Building a superpotential for a Coulomb-plus-logarithmic potential for charmonium, one function at a time

In the continuum in three dimensions, H = −0.625∇² + V(r), in GeV and GeV⁻¹, for two quarks of mass 1.6, with V(r) = −0.1/r + 0.6 ln r. Bound the lowest level E with ℓ = 0 and with ℓ = 1 by factorizing H. Errors are relative to the kinetic energy.

Bounds are rounded outwards (lower ones down, upper ones up). Errors come from the printed numbers, unless stated otherwise.

For ℓ = 0 and any φ(r), let A = d/dr − 1/r + φ. On reduced radial functions H = 0.625A†A + L, where L = V + 0.625(φ′ + 2φ/r − φ²), so E ≥ inf L (Barta), as A†A ≥ 0. If the solution of Au = 0 has a finite norm and energy, it gives the upper bound ⟨L⟩. Maximizing inf L is a convex problem. Of 27 candidate terms, each step adds the one that does best and can be rounded and proved in interval arithmetic, with near ties going to the shorter formula. A few of the others, picked by rank, are compared with it, using unrounded and uncertified optima. The tables give each step's bounds, L at a few radii, and the time to round and prove the lower bound. Errors are measured from the middle of the node count's interval.

1. Alone, a constant leaves an error of 36%. Using 1/(5 + r) instead would make it 1.6 times as large, and using e^(−0.2r) instead would make it 1.7 times as large. With φ = 0.7, L = 0.775/r − 0.30625 + 0.6 ln r ≥ 0.447, tightest at r ≈ 1.3. Here u = r exp(−0.7r).
2. Adding 1/(2 + r) removes 97% of the error. That gain would be 97% as large with e^(−0.5r), 89% with r/(25 + r²) and under 1% with 1/r. With φ = 1.32 − 2.225/(2 + r), L = 1.55/r − 1.089 + 0.6 ln r − 2.78125/(r(2 + r)) + 3.67125/(2 + r) − 1.703515625/(2 + r)² ≥ 0.5649, tightest at r ≈ 0.59 and 2.3. Here u = r (2 + r)^(2.225) exp(−1.32r).
3. Adding r e^(−2r) removes 75% of the error. That gain would be 80% as large with r/√(4 + r²), 15% with e^(−r) and under 1% with 1/r. With φ = 1.37 − 2.454/(2 + r) + 0.171r e^(−2r), L = 1.6125/r − 1.1730625 + 0.6 ln r − 3.0675/(r(2 + r)) + 4.202475/(2 + r) − 2.2300725/(2 + r)² + 0.320625e^(−2r) − 0.5065875r e^(−2r) + 0.5245425r e^(−2r)/(2 + r) − 0.018275625r²e^(−4r) ≥ 0.5681, tightest at r ≈ 1.0 and 2.9.

A validated node count gives 0.56914430 < E < 0.56914431, with a kinetic energy near 0.336.
step | lower | error | upper | error | L(0.3) | L(0.96) | L(1.8) | L(2.9) | L(5) | time
1 | 0.447 | 36% | 0.589 | 5.9% | 1.555 | 0.477 | 0.477 | 0.600 | 0.814 | 4 ms
2 | 0.5649 | 1.3% | 0.569195 | 0.015% | 0.5987 | 0.5682 | 0.5663 | 0.5669 | 0.5969 | 20 ms
3 | 0.5681 | 0.31% | 0.5691523 | 0.0024% | 0.5691 | 0.5681 | 0.5690 | 0.5682 | 0.5822 | 40 ms

Refitting without one term multiplies the final unrounded error by 96 (a constant), 38 (1/(2 + r)) and 4.1 (r e^(−2r)). At step 3 the dual optimum (uncertified), the lowest-energy distribution that these terms can't rule out, puts probabilities 0.0219, 0.4853 and 0.4928 at r ≈ 0.3198, 1.015 and 2.894. Its ⟨r⟩ ≈ 1.93 and ⟨V⟩ ≈ 0.232 compare with the true 1.90 and 0.233.

For ℓ = 1, L = V + 0.625(φ′ + 4φ/r − φ²).

1. Alone, a constant leaves an error of 20%. Using 1/(10 + r) instead would make it 1.6 times as large, and using e^(−0.1r) instead would make it 1.7 times as large. With φ = 0.7, L = 1.65/r − 0.30625 + 0.6 ln r ≥ 0.9, tightest at r ≈ 2.7. Here u = r² exp(−0.7r).
2. Adding 1/(5 + r) removes 97% of the error. That gain would be 98% as large with r e^(−0.1r). With φ = 1.434 − 5.92/(5 + r), L = 3.485/r − 1.2852225 + 0.6 ln r − 14.8/(r(5 + r)) + 10.6116/(5 + r) − 18.204/(5 + r)² ≥ 0.9602, tightest at r ≈ 2.2. Here u = r² (5 + r)^(5.92) exp(−1.434r).
3. Adding r/(4 + r²) removes 87% of the error. That gain would be 98% as large with r/√(1 + r²). With φ = 1.4436 − 6.36/(5 + r) + 0.182r/(4 + r²), L = 3.509/r − 1.3024881 + 0.6 ln r − 15.9/(r(5 + r)) + 11.47662/(5 + r) + 0.56875/(4 + r²) − 0.328419r/(4 + r²) − 21.306/(5 + r)² + 1.4469r/((5 + r)(4 + r²)) − 0.2482025r²/(4 + r²)² ≥ 0.96199, tightest at r ≈ 1.5 and 4.0.

A validated node count gives 0.96224910 < E < 0.96224911, with a kinetic energy near 0.318.
step | lower | error | upper | error | L(0.9) | L(2.1) | L(3.2) | L(4.7) | L(7) | time
1 | 0.9 | 20% | 0.974 | 3.7% | 1.464 | 0.925 | 0.907 | 0.973 | 1.097 | 4 ms
2 | 0.9602 | 0.64% | 0.962290 | 0.013% | 1.0122 | 0.9603 | 0.9611 | 0.9607 | 0.9619 | 20 ms
3 | 0.96199 | 0.081% | 0.9622508 | 0.00053% | 0.96595 | 0.96203 | 0.96200 | 0.96205 | 0.96444 | 50 ms

At step 3 the dual optimum (uncertified), the lowest-energy distribution that these terms can't rule out, puts probabilities 0.20, 0.12 and 0.68 at r ≈ 1.47, 2.71 and 3.97. Its ⟨r⟩ ≈ 3.32 and ⟨V⟩ ≈ 0.645 compare with the true 3.35 and 0.645.

These factorizations alone put the excitation energy between 0.3928 and 0.3942.